The electric field gradient at S in HCS from density matrices under an energy cap

HCS lies in the yz plane, with z pointing from C to S and H on the +y side. It has C–H = 1.10 Å, C–S = 1.57 Å and ∠HCS = 132°. Ĥ is the Coulomb Hamiltonian of 9 electrons (14 more are frozen) in 8 orbitals: 7a′² 8a′² 9a′² 2a″² 10a′¹ of Hartree–Fock (ROHF) in cc-pVDZ, and the 3 virtual combinations closest to the STO-3G space. Its rounded integrals define a finite-basis problem, not the continuum one. Energies are in mEh, with totals counted from E(ROHF) = −435.898 Eh. The spin-averaged Fock levels are 7a′ −775 (43% on C), 8a′ −570 (62% on S), 9a′ −437 (77% on S), 2a″ −431 (65% on S), 10a′ −140 (73% on C), 3a″ 159 (65% on C), 11a′ 509 (44% on C) and 12a′ 660 (47% on C). Percentages are uncertified weights of orbitals on atoms and, below, of vectors in excitations i → a of the ROHF determinant (only the largest are listed).

ψ is the lowest of 1204 ²A′ states (in Cs), and A is the electric field gradient at S, Σq(3x² − r²)/r⁵ over all other charges q, about that nucleus (in a.u.). Operators are projected on these states. Enclose ⟨A⟩ in ψ by semidefinite programs over the 616 elements of the spin-averaged one- and two-electron density matrices, given the electron number N, the spin S and an upper bound U on the energy. Only the mean of S² is imposed, which is weaker than working in the state of largest S_z. Bounds are rounded outwards. Widths are taken from the printed bounds; other table entries, intermediate steps and diagnostics use unrounded values.

The one-electron matrix of A has the rounded eigenvalues −4.62, −0.003, 0.01, 0.02, 0.03 (×2), 1.9, 3.16, and the nuclei and frozen electrons add 0.26. Filling the unrounded ones from either end with 5 up spins and 4 down spins gives A₋ = −9 ≤ A ≤ A₊ = 10.6. Shell by shell, ROHF gives 0.255 (nuclei and frozen electrons) + 2×0.050 (7a′) + 2×1.045 (8a′) + 2×1.451 (9a′) − 2×2.329 (2a″) + 0.508 (10a′) ≈ 1.20. Every state has ⟨O†O⟩ ≥ 0 for O ~ aa (D), a†a† (Q) and a†a (G), and ⟨O†O + OO†⟩ ≥ 0 for aaa (T1). For O ~ a†a that keep its spin and spatial symmetry, the eigenstate ψ also obeys 16 Brillouin equations ⟨[Ĥ, O]⟩ = 0 (B) and, being the lowest, stability, ⟨[O†, [Ĥ, O]]⟩ ≥ 0 (St). So ⟨A⟩ lies between the extremes of A over all density matrices that pass these tests and have ⟨Ĥ⟩ ≤ U; no gap is needed. With U = −76.28, from full CI, verified dual solutions give these intervals, whose widths are in units of 0.126, the distance from ROHF's 1.196 to the uncertified true 1.322:
conditions | largest block | seconds | energy ≥ | ⟨A⟩ | width
D and occupations ≤ 2 | 24 | 0.64 | −3367 | [−9.0, 10.6] | 160
DQ | 24 | 0.74 | −517 | [−5.7, 6.7] | 98
DQG | 40 | 2.2 | −95 | [−0.7, 3.1] | 30
DQG + B | 40 | 2.2 | −95 | [0.0, 2.1] | 17
DQG + T1 | 94 | 9.7 | −84.3 | [0.0, 2.5] | 20
DQG + T1 + B | 94 | 10 | −84.3 | [0.6, 1.8] | 9.5

B removes 45% of the DQG width. It cannot raise the energy bound, since the relaxed set is closed under orbital rotations. T1 takes the distance from that bound to U from 18.72 to 8.02, for which a square-root law predicts a width of 3.8×√(8.02/18.72) ≈ 2.5; it is 2.5. Keeping occupations between 0 and 2, DQG + B gives [−0.5, 2.3] without D, [−1.4, 2.4] without Q and [−5.0, 5.5] without G.

On states of this N and S, with the squares O†O sorted by O's spin, the DQG certificates read, with rounded multipliers, A + 0.7 ⪰ 0.0547(U − Ĥ) + squares, whose mean in ψ includes 42% from singlet G, 22% from triplet G and 17% from triplet Q; and 3.1 − A ⪰ 0.0449(U − Ĥ) + squares, whose mean in ψ includes 53% from singlet G, 20% from triplet G and 15% from singlet Q. DQG's extreme one-electron density matrices (uncertified) differ most in:
element | of A | at the minimum | in ψ | at the maximum
2a″–3a″ | 2.32 | −0.228 | 0.036 | 0.285
9a′–10a′ | 0.68 | −0.203 | −0.040 | 0.082
8a′–11a′ | 1.06 | −0.055 | 0.003 | 0.083
8a′–12a′ | 0.89 | −0.022 | 0.017 | 0.081
The minimum has |⟨[Ĥ, O]⟩| = 150 for the rotation of 2a″ into 3a″, and a violated doublet T1 condition, led by a(10a′) a(10a′) a(3a″). The maximum has |⟨[Ĥ, O]⟩| = 180 for the rotation of 2a″ into 3a″, and a violated doublet T1 condition, led by a(2a″) a(2a″) a(3a″).

Looser caps give these intervals, beside the extremes over genuine states under the same cap:
cap U | all ²A′ states (uncertified) | DQG | DQG + B | DQG + B + St
none | – | [−9.0, 10.6] | [−8.1, 10.3] | [−6.6, 9.5]
0 (ROHF) | [−2.6, 4.7] | [−3.7, 5.1] | [−3.0, 3.2] | [−3.0, 3.2]
−71.5 (CISD) | [0.4, 2.2] | [−1.0, 3.3] | [−0.2, 2.2] | [−0.2, 2.2]
−76.28 (full CI) | [1.290, 1.354] | [−0.7, 3.1] | [0.0, 2.1] | [0.0, 2.1]

Under the ROHF cap, DQG + B gives a narrower interval than perfect knowledge of which density matrices belong to states would. With no cap, B and St leave 82% of DQG's interval, and B alone 94%. Every interval contains the ROHF value, 1.196, so the direction of the correlation shift is not decided. ⟨A⟩ is positive, as DQG + T1 + B is the first to prove.